Which occupied and virtual blocks of T1 and T2 matter: 8 electrons in 6 orbitals of chlorofluoromethane with its C–H5 bond stretched to 2.10 Å

Chlorofluoromethane (CH₂ClF, SMILES FCCl), with its C–H5 bond stretched from 1.09 to 2.10 Å. Bond lengths in Å: C–Cl 1.78. We keep 8 electrons in 6 localized RHF/6-31G orbitals, and freeze the other 26. Filled in the mean field: 1 = σ(C–Cl), 2 = σ(C–H5), 3 = p(Cl), 4 = p′(Cl). Empty: 5 = σ*(C–H5), 6 = σ*(C–Cl).

H = Σ h_pq E_pq + ½ Σ (pq|rs)(E_pq E_rs − δ_qr E_ps), where E_pq = a_p†a_q + b_p†b_q, and a and b annihilate up and down electrons. Our bounds are for this finite model, defined by these rounded integrals, with h_pq = h_qp, (pq|rs) = (qp|rs) = (rs|pq) and all others zero. Repulsion integrals under 8 were replaced by their mean field. All energies are in millihartree.
h11 = −3687, h22 = −2399, h33 = −3174, h44 = −3172, h55 = −2211, h66 = −2837, h12 = −112, h13 = −9, h14 = −17, h15 = 61, h16 = 165, h23 = 43, h24 = −88, h25 = −387, h26 = −109, h35 = −31, h45 = 88, h56 = −111
(11|11) = 601, (11|22) = 315, (11|33) = 427, (11|44) = 426, (11|55) = 325, (11|66) = 531, (22|22) = 471, (22|33) = 212, (22|44) = 215, (22|55) = 464, (22|66) = 325, (33|33) = 524, (33|44) = 466, (33|55) = 219, (33|66) = 389, (44|44) = 523, (44|55) = 223, (44|66) = 387, (55|55) = 487, (55|66) = 341, (66|66) = 523
(12|12) = 14, (13|13) = 29, (14|14) = 28, (15|15) = 16, (16|16) = 138, (25|25) = 169, (26|26) = 15, (34|34) = 29, (36|36) = 18, (45|45) = 10, (46|46) = 17, (56|56) = 20
(11|12) = 23, (11|15) = −14, (11|16) = 18, (11|23) = −10, (11|24) = 19, (11|25) = 106, (11|26) = 26, (11|45) = −10, (11|56) = 13, (22|12) = 17, (22|14) = 10, (22|15) = 29, (22|16) = 76, (22|25) = 13, (22|35) = −13, (22|45) = 29, (33|15) = −21, (33|16) = −90, (33|25) = 44, (33|26) = 18, (33|35) = 18, (33|45) = −33, (33|56) = 19, (44|15) = −21, (44|16) = −91, (44|25) = 43, (44|26) = 18, (44|35) = 15, (44|45) = −41, (44|56) = 19, (55|12) = 13, (55|15) = 27, (55|16) = 80, (55|35) = −14, (55|45) = 31, (66|12) = 19, (66|15) = −12, (66|16) = 52, (66|23) = −9, (66|24) = 17, (66|25) = 120, (66|26) = 15
(12|15) = 11, (12|16) = 16, (12|25) = 23, (12|26) = 11, (12|56) = 11, (13|36) = −19, (14|46) = −19, (14|56) = 8, (15|16) = 14, (15|26) = 9, (15|56) = 10, (16|25) = 50, (16|35) = −11, (16|45) = 23, (16|56) = −15, (23|25) = −10, (24|25) = 20, (26|56) = 16

We want the energy E of the lowest singlet to within 0.1, using only some blocks of the three-index conditions. A block takes each factor from one class of the mean field's orbitals: occupied (o), {1,2,3,4}; virtual (v), {5,6}. The variational 2-RDM (two-electron reduced density matrix) lower bound, or bootstrap, is a semidefinite program. Its unknowns are the one- and two-body moments (expectation values), and it minimizes ⟨H⟩ under conditions that the true state meets. The moments that it finds, the minimizer, need not be those of any state. They can be taken real, and averaged over spin rotations. We start with the sum rules ⟨N⟩ = 8, ⟨E_pq N⟩ = 8⟨E_pq⟩ and ⟨S²⟩ = 0, and with ⟨O†O⟩ ≥ 0 for every O that removes two electrons (the P condition), adds two (Q) or moves one (G). At each step we try further conditions, shortlist them, and from that list keep the cheapest that meets the target, or else the cheapest that gains at least half as much as the best. A new block can be a matrix of its own, or share one with other blocks, which adds the entries between them. If it joins the last matrix that we kept, we count only the rise in cost.

For orbital 1, say, α1 = a1†a1, β1 = b1†b1, α1′ = 1 − α1, n1 = E11, m1 = 2 − n1, S1 is its spin, and z1 and d1 project on zero and double occupation. A configuration lists the number of electrons in each orbital. The upper bound comes from a trial state, here the lowest singlet eigenvector, at −14777.092. Its main configurations, with their weights rounded down, are 222200 88.7%, 202220 9.4%, 022202 0.80%, 112211 0.24%, 212120 0.19%, 122111 0.12%. Numbers are computed in floating point unless they are called proved. Proved bounds are rounded outwards. Unproved energies and gains can be off by 1 in their last digit, as we round them so that they add up. Working uses the printed numbers, an expectation value given without working uses the unrounded moments, and a 0 may be a small number rounded.

Step 1. P, Q and G give −14779.031, which leaves a gap of 1.939. We show a few of the moments, rounded, in units of 10⁻⁴. We mostly pick ones that differ a lot from the trial state's, or that a test below depends on.
moment | meaning | trial state | minimizer
d6 | σ*(C–Cl) doubly occupied | 97 | 117
m2n5 | holes in σ(C–H5) times electrons in σ*(C–H5) | 3930 | 3984
m2n6 | holes in σ(C–H5) times electrons in σ*(C–Cl) | 75 | 152
n5n6 | electrons in σ*(C–H5) times electrons in σ*(C–Cl) | 91 | 174
E61² | a pair from σ(C–Cl) to σ*(C–Cl) | −1883 | −1949
E21E65 | electrons from σ(C–Cl) to σ(C–H5) and from σ*(C–H5) to σ*(C–Cl) | −331 | −507
E51E62 | electrons from σ(C–Cl) to σ*(C–H5) and from σ(C–H5) to σ*(C–Cl) | −72 | −341
Against the trial state, the minimizer changes the terms of H that move no electrons by +2.76. Among the others, it saves most on moving two electrons from σ(C–Cl) and σ(C–H5) to σ*(C–H5) and σ*(C–Cl) (−1.85), then a pair from σ(C–Cl) to σ*(C–Cl) (−0.91), then a pair from σ(C–H5) to σ*(C–H5) (−0.57).

To find the numbered tests, we scan thousands of simple three-index inequalities at the minimizer, and pick a few that it breaks, favouring short ones with a large estimated gain.

Erdahl's T1 condition is ⟨O†O + OO†⟩ ≥ 0 for any sum O of products of three annihilators. The three-body terms cancel.
(1) This tests the amplitude for moving two electrons from σ(C–Cl) and σ*(C–H5) to σ(C–H5) and σ*(C–Cl) with the T1 operators u = a2a5b6, v = b2a5a6 and w = a1a5b5, writing (u,v) for ⟨u†v + vu†⟩.
(u,u) = ⟨α2α5β6 + α2′α5′β6′⟩ = ⟨α2′ − α2′α5 − α2′β6 + α5β6⟩ = 1001 − 1000 − 43 + 49 = 7
(v,v) = ⟨β2α5α6 + β2′α5′α6′⟩ = ⟨β2′ − β2′α5 − β2′α6 + α5α6⟩ = 1001 − 992 − 43 + 38 = 4
(w,w) = ⟨α1α5β5 + α1′α5′β5′⟩ = ⟨α1′ − α1′α5 − α1′β5 + α5β5⟩ = 131 − 40 − 48 + 1009 = 1052
(u,v) = ⟨−a2†b6†b2a6⟩ = 10
(u,w) = ⟨a2†b6†b5a1⟩ = −110
(v,w) = ⟨−a6†b2†b5a1⟩ = −32
For O = 12u − 6v + w, (O,O) = 144(7) + 36(4) + 1052 − 144(10) + 24(−110) − 12(−32) = −1492, which is impossible. The trial state gives 1632.

T2 is like T1, but for products of a creator followed by two annihilators.
(2) This tests the amplitude for moving two electrons from σ(C–Cl) and σ*(C–H5) to σ(C–H5) and σ*(C–Cl) with the T2 operators u = b6†a1a6, v = b5†a2a6 and w = b6†a2a5.
(u,u) = ⟨α1α6β6′ + α1′α6′β6⟩ = ⟨α6 − α1′α6 + α1′β6 − α6β6⟩ = 136 − 125 + 108 − 117 = 2
(v,v) = ⟨α2β5′α6 + α2′β5α6′⟩ = ⟨α6 + α2′β5 − α2′α6 − β5α6⟩ = 136 + 992 − 33 − 49 = 1046
(w,w) = ⟨α2α5β6′ + α2′α5′β6⟩ = ⟨α5 − α2′α5 + α2′β6 − α5β6⟩ = 1031 − 1000 + 43 − 49 = 25
(u,v) = ⟨−a2†b6†b5a1⟩ = 110
(u,w) = ⟨a1†a6†a5a2⟩ = 0
(v,w) = ⟨−a6†b6†b5a5⟩ = −44
For O = 10u − v − w, (O,O) = 100(2) + 1046 + 25 − 20(110) − 20(0) + 2(−44) = −1017, which is impossible. The trial state gives 549.

A condition's cost is its number of Lagrange multipliers: one for an equation or inequality, and r(r + 1)/2 for each spin block with r rows, which makes 2034 for P, Q and G. Its least eigenvalue is that of its matrix at the current minimizer, in the moments' units, with a row for each distinct product of operators. Its gain is the rise in the bound when we add it and solve again.
condition | cost | least eigenvalue | gain
T1 on ooo | 220 | 8874 | 0.000
T1 on oov | 606 | −16 | 0.414
T1 on ovv | 146 | −17 | 0.309
T1 on vvv | 3 | 8896 | 0.000
T2 on o†oo | 2380 | −3.2 | 0.025
T2 on o†ov | 2608 | −26 | 0.554
T2 on o†vv | 146 | 8867 | 0.000
T2 on v†oo | 606 | 8853 | 0.000
T2 on v†ov | 664 | −23 | 0.346
T2 on v†vv | 39 | 6.4 | 0.000
We keep T1 on ovv, and the gap falls to 1.630.

Step 2.
moment | meaning | trial state | minimizer
z1 | σ(C–Cl) empty | 94 | 102
m2n6 | holes in σ(C–H5) times electrons in σ*(C–Cl) | 75 | 146
n5n6 | electrons in σ*(C–H5) times electrons in σ*(C–Cl) | 91 | 175
E21E65 | electrons from σ(C–Cl) to σ(C–H5) and from σ*(C–H5) to σ*(C–Cl) | −331 | −474
E51E62 | electrons from σ(C–Cl) to σ*(C–H5) and from σ(C–H5) to σ*(C–Cl) | −72 | −291

(3) This tests the amplitude for moving two electrons from σ(C–Cl) and σ*(C–H5) to σ(C–H5) and σ*(C–Cl) with the T1 operators u = a1b2a6, v = a1b2a5 and w = a1b1a5.
(u,u) = ⟨α1β2α6 + α1′β2′α6′⟩ = ⟨α6 + α1′β2′ − α1′α6 − β2′α6⟩ = 134 + 37 − 121 − 39 = 11
(v,v) = ⟨α1β2α5 + α1′β2′α5′⟩ = ⟨α5 + α1′β2′ − α1′α5 − β2′α5⟩ = 1034 + 37 − 37 − 995 = 39
(w,w) = ⟨α1β1α5 + α1′β1′α5′⟩ = ⟨α5 + α1′β1′ − α1′α5 − β1′α5⟩ = 1034 + 102 − 37 − 42 = 1057
(u,v) = ⟨a6†a5 − a6†a5α1′ − a6†a5β2′⟩ = 12 − 1 − 4 = 7
(u,w) = ⟨a6†b2†b1a5⟩ = −101
(v,w) = ⟨−b2†b1α1′ + b2†b1α5⟩ = −0 + 60 = 60
For O = 9u − 3v + w, (O,O) = 81(11) + 9(39) + 1057 − 54(7) + 18(−101) − 6(60) = −257, which is impossible. The trial state gives 827.

(4) This tests the amplitude for moving two electrons from σ(C–Cl) and σ*(C–H5) to σ(C–H5) and σ*(C–Cl) with the T2 operators u = b1†a1a6, v = b2†a1a5 and w = b1†a2a6.
(u,u) = ⟨α1β1′α6 + α1′β1α6′⟩ = ⟨α1′ − α1′β1′ − α1′α6 + β1′α6⟩ = 128 − 102 − 121 + 103 = 8
(v,v) = ⟨α1β2′α5 + α1′β2α5′⟩ = ⟨α1′ − α1′β2′ − α1′α5 + β2′α5⟩ = 128 − 37 − 37 + 995 = 1049
(w,w) = ⟨β1′α2α6 + β1α2′α6′⟩ = ⟨α2′ − β1′α2′ + β1′α6 − α2′α6⟩ = 1005 − 37 + 103 − 34 = 1037
(u,v) = ⟨−a6†b2†b1a5⟩ = 101
(u,w) = ⟨−a2†a1 + a2†a1β1′ + a2†a1α6⟩ = −61 + 0 + 0 = −61
(v,w) = 0
For O = 20u − 2v + w, (O,O) = 400(8) + 4(1049) + 1037 − 80(101) + 40(−61) − 4(0) = −2087, which is impossible. The trial state gives 1956.

From here on we list a block on its own only if its least eigenvalue is negative, and among the six lowest for single blocks. We try only a few shared matrices: up to five that add a block to the last matrix that we kept and, from step 3, up to two that pair new blocks of the other type, T1 or T2. Where there are more to choose from, we compare their least eigenvalues, and favour low ones. We solve with 12 conditions, and list 7.
condition | cost | least eigenvalue | gain
T1 on oov | 606 | −14 | 0.199
T2 on o†oo | 2380 | −0.73 | 0.014
T2 on o†ov | 2608 | −15 | 0.280
T2 on v†ov | 664 | −7.3 | 0.081
T1 on ovv and ooo in one matrix | 556 | −17 | 0.472
T1 on ovv and oov in one matrix | 1166 | −18 | 0.582
T1 on ovv and vvv in one matrix | 35 | −2.9 | 0.043
We keep T1 on ovv and ooo in one matrix, and the gap falls to 1.158.

Step 3. The unit is now 10⁻⁵.
moment | meaning | trial state | minimizer
n6 | electrons in σ*(C–Cl) | 2390 | 2698
z1 | σ(C–Cl) empty | 943 | 985
n5n6 | electrons in σ*(C–H5) times electrons in σ*(C–Cl) | 911 | 1347
E21E65 | electrons from σ(C–Cl) to σ(C–H5) and from σ*(C–H5) to σ*(C–Cl) | −3313 | −4282
E51E62 | electrons from σ(C–Cl) to σ*(C–H5) and from σ(C–H5) to σ*(C–Cl) | −720 | −2010

(5) This tests the amplitude for moving two electrons from σ(C–Cl) and σ*(C–H5) to σ(C–H5) and σ*(C–Cl) with the T2 operators u = b1†a1a6, v = b1†a2a6 and w = b2†a1a5.
(u,u) = ⟨α1β1′α6 + α1′β1α6′⟩ = ⟨α1′ − α1′β1′ − α1′α6 + β1′α6⟩ = 1264 − 985 − 1194 + 1010 = 95
(v,v) = ⟨β1′α2α6 + β1α2′α6′⟩ = ⟨α2′ − β1′α2′ + β1′α6 − α2′α6⟩ = 10039 − 300 + 1010 − 262 = 10487
(w,w) = ⟨α1β2′α5 + α1′β2α5′⟩ = ⟨α1′ − α1′β2′ − α1′α5 + β2′α5⟩ = 1264 − 300 − 285 + 9897 = 10576
(u,v) = ⟨−a2†a1 + a2†a1β1′ + a2†a1α6⟩ = −638 + (−2) + 26 = −614
(u,w) = ⟨−a6†b2†b1a5⟩ = 873
(v,w) = 0
For O = 14u + v − w, (O,O) = 196(95) + 10487 + 10576 + 28(−614) − 28(873) − 2(0) = −1953, which is impossible. The trial state gives 6434.

We solve with 12 conditions, and list 8.
condition | cost | least eigenvalue | gain
T1 on oov | 606 | −30 | 0.018
T2 on o†oo | 2380 | −7.1 | 0.008
T2 on o†ov | 2608 | −38 | 0.074
T2 on v†ov | 664 | −1.9 | 0.001
T1 on ovv, ooo and oov in one matrix | 1854 | −176 | 0.674
T1 on ovv, ooo and vvv in one matrix | 75 | −53 | 0.111
T2 on o†ov and v†ov in one matrix | 5832 | −122 | 0.407
T2 on o†oo and o†ov in one matrix | 9852 | −101 | 0.257
The last addition has cut the gain of T1 on oov from 0.199 to 0.018. We keep T1 on ovv, ooo and oov in one matrix, and the gap falls to 0.484.

Step 4.
moment | meaning | trial state | minimizer
m4 | holes in p′(Cl) | 406 | 476
n6 | electrons in σ*(C–Cl) | 2390 | 2533
z3 | p(Cl) empty | 23 | 34
S2·S3 | spin correlation of σ(C–H5) and p(Cl) | −33 | −52
E61E52 | electrons from σ(C–Cl) to σ*(C–Cl) and from σ(C–H5) to σ*(C–H5) | −7997 | −8463
Against the trial state, the minimizer changes the terms of H that move no electrons by +1.00. Among the others, it saves most on moving two electrons from σ(C–Cl) and σ(C–H5) to σ*(C–H5) and σ*(C–Cl) (−0.52), then a pair from σ(C–Cl) to σ*(C–Cl) (−0.24).

(6) This tests the amplitude for moving an electron from p(Cl) to p′(Cl) with the T2 operators u = b3†a2a3, v = b4†a2a3 and w = b3†a2a4.
(u,u) = ⟨α2α3β3′ + α2′α3′β3⟩ = ⟨β3′ + α2′α3′ − α2′β3′ − α3′β3′⟩ = 13
(v,v) = ⟨α2α3β4′ + α2′α3′β4⟩ = ⟨β4′ + α2′α3′ − α2′β4′ − α3′β4′⟩ = 130
(w,w) = ⟨α2β3′α4 + α2′β3α4′⟩ = ⟨β3′ − α2′β3′ + α2′α4′ − β3′α4′⟩ = 39
(u,v) = ⟨−b4†b3 + b4†b3α2′ + b4†b3α3′⟩ = −47
(u,w) = ⟨−a4†a3α2′ + a4†a3β3′⟩ = 2
(v,w) = ⟨−a4†b4†b3a3⟩ = −28
For O = 5u + 2v + w, (O,O) = 25(13) + 4(130) + 39 + 20(−47) + 10(2) + 4(−28) = −148, which is impossible. The trial state gives 70.

We solve with 10 conditions, and list 5.
condition | cost | least eigenvalue | gain
T2 on o†oo | 2380 | −12 | 0.010
T2 on o†ov | 2608 | −14 | 0.025
T1 on ovv, ooo, oov and vvv in one matrix | 139 | −26 | 0.028
T2 on o†ov and v†oo in one matrix | 5646 | −31 | 0.083
T2 on o†ov and v†ov in one matrix | 5832 | −24 | 0.061
We keep T2 on o†ov and v†oo in one matrix, and the gap falls to 0.401.

Step 5. The unit is now 10⁻⁴.
moment | meaning | trial state | minimizer
n6 | electrons in σ*(C–Cl) | 239 | 251
m1m2 | holes in σ(C–Cl) times holes in σ(C–H5) | 78 | 61
m1n5 | holes in σ(C–Cl) times electrons in σ*(C–H5) | 113 | 96
E61E52 | electrons from σ(C–Cl) to σ*(C–Cl) and from σ(C–H5) to σ*(C–H5) | −800 | −841
E61E54 | electrons from σ(C–Cl) to σ*(C–Cl) and from p′(Cl) to σ*(C–H5) | −664 | −700

We solve with 9 conditions, and list 5.
condition | cost | least eigenvalue | gain
T2 on o†oo | 2380 | −0.05 | 0.001
T2 on o†ov, v†oo and o†oo in one matrix | 9580 | −1.5 | 0.088
T2 on o†ov, v†oo and o†vv in one matrix | 1858 | −0.41 | 0.018
T2 on o†ov, v†oo and v†ov in one matrix | 4440 | −2.1 | 0.107
T2 on o†ov, v†oo and v†vv in one matrix | 895 | −1.1 | 0.033
We keep T2 on o†ov, v†oo and v†ov in one matrix, and the gap falls to 0.294.

Step 6.
moment | meaning | trial state | minimizer
m4 | holes in p′(Cl) | 41 | 45
n6 | electrons in σ*(C–Cl) | 239 | 249
m1m2 | holes in σ(C–Cl) times holes in σ(C–H5) | 78 | 68
E61E52 | electrons from σ(C–Cl) to σ*(C–Cl) and from σ(C–H5) to σ*(C–H5) | −800 | −826
E61E54 | electrons from σ(C–Cl) to σ*(C–Cl) and from p′(Cl) to σ*(C–H5) | −664 | −693

We solve with 7 conditions, and list 3.
condition | cost | least eigenvalue | gain
T2 on o†ov, v†oo, v†ov and o†oo in one matrix | 12012 | −1.6 | 0.129
T2 on o†ov, v†oo, v†ov and o†vv in one matrix | 2434 | −0.95 | 0.053
T2 on o†ov, v†oo, v†ov and v†vv in one matrix | 1183 | −2.5 | 0.064
We keep T2 on o†ov, v†oo, v†ov and o†oo in one matrix, and the gap falls to 0.165.

Step 7. The unit is now 10⁻⁵.
moment | meaning | trial state | minimizer
m1m2 | holes in σ(C–Cl) times holes in σ(C–H5) | 780 | 687
m1n5 | holes in σ(C–Cl) times electrons in σ*(C–H5) | 1127 | 1038
m2n6 | holes in σ(C–H5) times electrons in σ*(C–Cl) | 752 | 679
E61² | a pair from σ(C–Cl) to σ*(C–Cl) | −18830 | −18878
E61E52 | electrons from σ(C–Cl) to σ*(C–Cl) and from σ(C–H5) to σ*(C–H5) | −7997 | −8159
Against the trial state, the minimizer changes the terms of H that move no electrons by +0.404. Among the others, it saves most on moving two electrons from σ(C–Cl) and σ(C–H5) to σ*(C–H5) and σ*(C–Cl) (−0.163), then a pair from σ(C–Cl) to σ*(C–Cl) (−0.067), then an electron from σ(C–H5) to σ*(C–H5) (−0.060).

We solve with 5 conditions, and list 2.
condition | cost | least eigenvalue | gain
T2 on o†ov, v†oo, v†ov, o†oo and o†vv in one matrix | 3554 | −36 | 0.095
T2 on o†ov, v†oo, v†ov, o†oo and v†vv in one matrix | 1743 | −21 | 0.091
We keep T2 on o†ov, v†oo, v†ov, o†oo and v†vv in one matrix, and the gap falls to 0.074.

T2′ extends T2 by letting each of its two squares add its own single annihilators, on any of the same orbitals, to O.
These seven additions cost 26397, and meet the target. Leaving out each matrix in turn would lose 0.003 and 0.410. So T1 on ovv, ooo and oov in one matrix, the costliest that the target can spare, could now be dropped, which would save 2556 and leave a gap of 0.077. For comparison, P, Q and G would leave 0.456 with all of T1 at a cost of 2695, or 0.030 with all of T2′ at a cost of 30201.

For the conditions that we kept, the Lagrange multipliers write H as a constant plus terms with nonnegative expectation values (a sum-of-squares certificate, too long to print). Rounding them and the trial state, checking in exact arithmetic and rounding the result outwards proves −14777.166 ≤ E ≤ −14777.091.
Evaluating the certificate in the trial state shows where the remaining gap is, rounded so as to add up: 0.006 in Q, 0.004 in T1 on ovv, ooo and oov in one matrix and 0.064 in T2 on o†ov, v†oo, v†ov, o†oo and v†vv in one matrix. The other conditions have under 0.001 each.